Linear HeHHe⁴⁺ along a magnetic field of 2.4e8 T

Nuclei of charges 2, 1 and 2 are fixed on the z axis at −0.9, 0 and 0.9, at distances r₁, r₂ and r₃ from the electron. In atomic units the nonrelativistic electron has H = ½(p + A)² − 500 − 2/r₁ − 1/r₂ − 2/r₃, with A = 500(−y, x, 0), so B = 1000, and the lowest Landau level is at 0. In the 3D continuum, enclose E, the lowest level with L_z = −2.

Bounds, including those on constants and percentages, are rounded outwards (lower ones down, upper ones up), as are the least and greatest depths. Gaps and percentages come from the printed numbers.

A share 0.043 of p²/2 holds the united charge's level n = 3 at −(25/18)/0.043, and lowers the Landau level by 1500(1 − √0.957) ≈ 32.604, so E ≥ −65.0.

The Landau level n costs 1000n. Let Vₙ(z) be the attraction's element between levels 0 and n. A unit charge at the origin has V₀ = √500·[(3 − 4ζ² + 4ζ⁴)g + 6ζ − 4ζ³]/8, with ζ = √500·|z| and g = √π exp(ζ²) erfc ζ. That peaks at (3/8)√(500π) ≤ 14.87, where (Vₙ/V₀)² = 1/12, 3/128 and 5/512 for n = 1, 2, 3, and falls as 1/|z| − 0.003/|z|³. On n ≥ 1, a computed matrix norm gives 1/r ≤ 0.53n√B, so the attraction uses at most 5·0.53/√1000 ≤ 0.084 of those levels' cost. Completing the square on them puts E between the lowest levels of the 1D wells V₀ (of all the nuclei) and
  W = V₀ + Y/0.916,  Y = Σ Vₙχₙ over all n ≥ 1.
Freezing z gives χₙ = Vₙ/(1000n), and Schur's test allows the smoothed χₙ = (1000n + ½p_z²)⁻¹Vₙ. The table's Y is summed from unrounded Vₙ.
z | axial attraction | V₀ | V₁ | V₂ | frozen Y | smoothed Y
0 | ∞ | 19.3 | 4.30 | 2.3 | 0.022 | 0.018
0.45 | 8.15 | 8.05 | 0.0552 | 0.0011 | 3.1e-6 | 3.1e-6
0.9 | ∞ | 31.9 | 8.58 | 4.6 | 0.089 | 0.073
0.92 | 102 | 30.2 | 7.26 | 3.5 | 0.061 | 0.054
0.94 | 52.2 | 26.9 | 5.11 | 2.0 | 0.029 | 0.029
0.98 | 27.1 | 20.5 | 2.29 | 0.58 | 0.0054 | 0.0063
1.06 | 14.5 | 13.3 | 0.578 | 0.065 | 3.4e-4 | 3.9e-4
1.3 | 6.68 | 6.59 | 0.0515 | 0.0012 | 2.6e-6 | 2.7e-6
2.5 | 2.24 | 2.24 | 0.00104 | 1.5e-6 | 1.1e-9 | 1.1e-9

The nodes of u″ = −q²u, q² = 2(depth + ε), count the levels below ε. Take ε = −18.5 with the frozen W's greatest depth in each step, and ε = −11.6 with V₀'s least. Start from u′(0) = 0, by symmetry, and carry q and u′/u unrounded.
z | greatest | q | final u′/u | least | q | final u′/u
0 to 0.5 | 19.4 | 1.34 | −1.06 | 7.94 | 2.71i | 2.37
0.5 to 0.7 | 12.1 | 3.58i | 1.39 | 8.31 | 2.57i | 2.49
0.7 to 0.78 | 16.7 | 1.90i | 1.51 | 11.9 | 0.775 | 2.04
0.78 to 0.83 | 22.3 | 2.76 | 1.04 | 16.5 | 3.13 | 1.40
0.83 to 0.86 | 27.1 | 4.15 | 0.510 | 22.1 | 4.58 | 0.735
0.86 to 0.91 | 32.1 | 5.22 | −0.860 | 26.9 | 5.53 | −0.805
0.91 to 0.95 | 31.6 | 5.12 | −1.99 | 25 | 5.18 | −1.96
0.95 to 0.99 | 25.2 | 3.66 | −2.75 | 19.2 | 3.90 | −2.79
0.99 to 1.04 | 19.3 | 1.26 | −3.29 | 14.5 | 2.41 | −3.58
1.04 to 1.14 | 14.6 | 2.79i | −3.72 | 9.78 | 1.91i | −4.99
Beyond 1.14 the depths 9.81 and 0 add a node if u′/u < −4.17 and −4.82. With 0 and 1 nodes in z > 0, −18.5 ≤ E ≤ −11.6.

With fine steps, and χ₁ to χ_N smoothed and used in the trial f(z)(|0⟩ + Σχₙ|n⟩):
N | lower | upper | gap/binding | seconds
0 | −14.526 | −14.509 | 0.12% | 0.7
1 | −14.5243 | −14.5203 | 0.028% | 0.7
3 | −14.5242 | −14.5217 | 0.017% | 0.7
10 | −14.5242 | −14.5219 | 0.016% | 0.7
40 | −14.5242 | −14.5219 | 0.016% | 0.7
Relative gaps use the electron's binding energy at the best upper bound, 14.5219, or about 395 eV. The adiabatic approximation, which keeps V₀ alone, has its level between −14.5099 and −14.5091. So the fine steps account for a gap of at most 0.0056%, and that approximation misses between 0.082% and 0.11% of the binding. The binding energy is overstated 4.5 times by the shared kinetic energy.

The adiabatic state has ⟨V₀⟩ ≈ 17.7 and √⟨z²⟩ ≈ 0.890 (uncertified), and rms distance from the axis √(6/1000) ≈ 0.0775.

At spacing R the nuclei repel with 6/R:
R | E from | to | total from | to
0.225 | −26.321 | −26.316 | 0.345 | 0.351
0.45 | −18.946 | −18.942 | −5.613 | −5.608
0.675 | −15.805 | −15.802 | −6.917 | −6.913
0.9 | −14.525 | −14.521 | −7.859 | −7.854
1.35 | −13.623 | −13.620 | −9.179 | −9.175
1.8 | −13.236 | −13.233 | −9.903 | −9.899
3.6 | −12.672 | −12.669 | −11.006 | −11.002
These points don't bracket a minimum. A lone He⁺ with L_z = −2 has its lowest level between −12.115 and −12.113, below every total here.